16 s and d bosons between the U(5), O(6) and SU(3) limits: the lowest L = 0 level

In the interacting boson model of a nucleus, 16 bosons occupy one s and five d states. With n_d the number of d bosons, d̃_m = (−1)^m d_(−m) and T_k = [d† × d̃] coupled to rank k,
H = 80 n_d − Q·Q + 2 T₄·T₄, Q = d†s + s†d̃ − 0.6 (√7/2) T₂,
in units of the quadrupole strength. Bound E, the lowest energy with angular momentum L = 0.

After allowing for any numerical error, bounds are rounded outwards (lower ones down, upper ones up), and gaps come from the printed numbers. In the pair matrices, diagonal elements are rounded down, and the others away from zero.

Q = 0.4 Q′ + 0.6 Q″ mixes generators of O(6) and SU(3), so Q·Q = 0.4 Q′·Q′ + 0.6 Q″·Q″ − 0.42 T₂·T₂. In the labels σ of O(6) and τ of O(5), Q′·Q′ = σ(σ + 4) − τ(τ + 3), while Q″·Q″ = C/2 − 3L(L + 1)/8 with the SU(3) Casimir C = λ² + μ² + λμ + 3λ + 3μ, and T₂·T₂ = [4n_d(n_d + 5) − 4τ(τ + 3) + L(L + 1)]/14. Also T₄·T₄ = 18n_d(n_d + 5)/35 − [3τ(τ + 3) + L(L + 1)]/14. So at L = 0, H = f − 0.4 σ(σ + 4) − 0.3 C, with f = (3001/35) n_d + (201/175) n_d² − (26/175) τ(τ + 3), and E is at least the sum of the parts' minima. This L allows τ = 0, 3, 6, 9, 12, … with n_d = τ, τ + 2, …, and f is least at n_d = 0, τ = 0. With σ ≤ 16 and C ≤ 32·35 (at λ = 32, μ = 0), E ≥ 0 − 128 − 336 ≥ −464.00. The first two parts both conserve τ, and together are tridiagonal in n_d, since σ(σ + 4) = 16·20 − P†P with P = d̃·d̃ − s². At τ = 0 the diagonal is (−32, 124.88, 52036/175, 84946/175, 120584/175, 6358/7, 200044/175, 1393.52, 1659.52) and the off-diagonal −0.4·(√2400, √5096, √7128, √7920, √7280, √5400, √2856, √608), with no eigenvalue below −34.45. Next, τ = 3 has none below 196.25, τ = 6 none below 453.38 and τ = 9 none below 736.11, nor do the remaining τ. So E ≥ −34.45 − 336 ≥ −370.45.

H is also a sum over 120 pairs, once one-body terms are shared among 15 partners. On the pair states (s², d²) of spin 0, (sd, d²) of spin 2 and d² of spin 4, the pair Hamiltonian, rounded so that its lowest eigenvalues can only fall, is [−0.6667, −4.4722; −4.4722, 16.8693], [3.1313, 2.245; 2.245, 13.2564] and 10.6264, with lowest eigenvalues ≥ −1.7414, 2.6558 and 10.6264. So E ≥ 120·(−1.7414) ≥ −208.97. Fixing ⟨L·L⟩ = 0 gives −152.13. That optimum is no state, since its unrounded moments give ⟨|d†s − s†d̃|²⟩ ≈ −61 and ⟨T₃·T₃⟩ ≈ −4.4.

Squares of one-body operators can't be negative, so they can be subtracted from H first, as can any multiple of L·L, which vanishes in this sector. The best choice, rounded, is O₁†·O₁ + 1.224 L·L, with O₁ = −0.42 d†s + 1.72 s†d̃ + 0.49 (√7/2) T₂. The pair matrices become [−0.7843, −1.2415; −1.2415, 29.2873], [−0.7772, 1.0533; 1.0533, 19.3508] and −0.8354, with lowest eigenvalues ≥ −0.8355, −0.8322 and −0.8354. So E ≥ 120·(−0.8355) ≥ −100.26. Unrounded, the bound is −100.23. Reoptimized, it falls to −125.08 without the squares of rank 2, while any other one kind can be left out to these digits.

The lowest L = 0 states of the three symmetry limits, and diagonalization (915 states), give upper bounds. The relaxations' moments are uncertified.
source | bound on E | ⟨n_d⟩ | ⟨n_d²⟩ | ⟨Q·Q⟩ | ⟨T₄·T₄⟩
U(5) vibrator | ≤ −79.99 | 0 | 0 | 80.00 | 0
O(6) γ-soft rotor | ≤ 320.71 | 7.06 | 54.26 | 336.12 | 46.06
SU(3) rotor | ≤ 557.01 | 10.32 | 110.34 | 426.85 | 79.02
diagonalization | ≤ −99.78 | 0.33 | 0.77 | 128.74 | 1.24
with squares (40 ms) | ≥ −100.23 | 0.35 | 0.80 | 131.23 | 1.32
pairs and L·L (20 ms) | ≥ −152.13 | 0.63 | 10.09 | 220.01 | 8.71
So −100.23 ≤ E ≤ −99.78, with the lower bound from the unrounded squares, which aren't printed. Relative to the quadrupole energy 128.74, the gaps are 283% for the separate Casimirs, 210% for the tridiagonal bound, 41% for pairs with ⟨L·L⟩ fixed and 0.35% with squares.

Two lower bounds and the upper bound, for even L up to 8:
L | tridiagonal | with squares | E ≤
0 | −370.45 | −100.23 | −99.78
2 | −295.89 | −92.84 | −47.57
4 | −217.40 | −75.38 | 9.20
6 | −135.04 | −47.77 | 70.85
8 | −48.85 | −10.02 | 137.35
E(2) − E(0) lies between 6.94 and 52.66, and the ratio [E(4) − E(0)]/[E(2) − E(0)] between 0.46 and 15.71.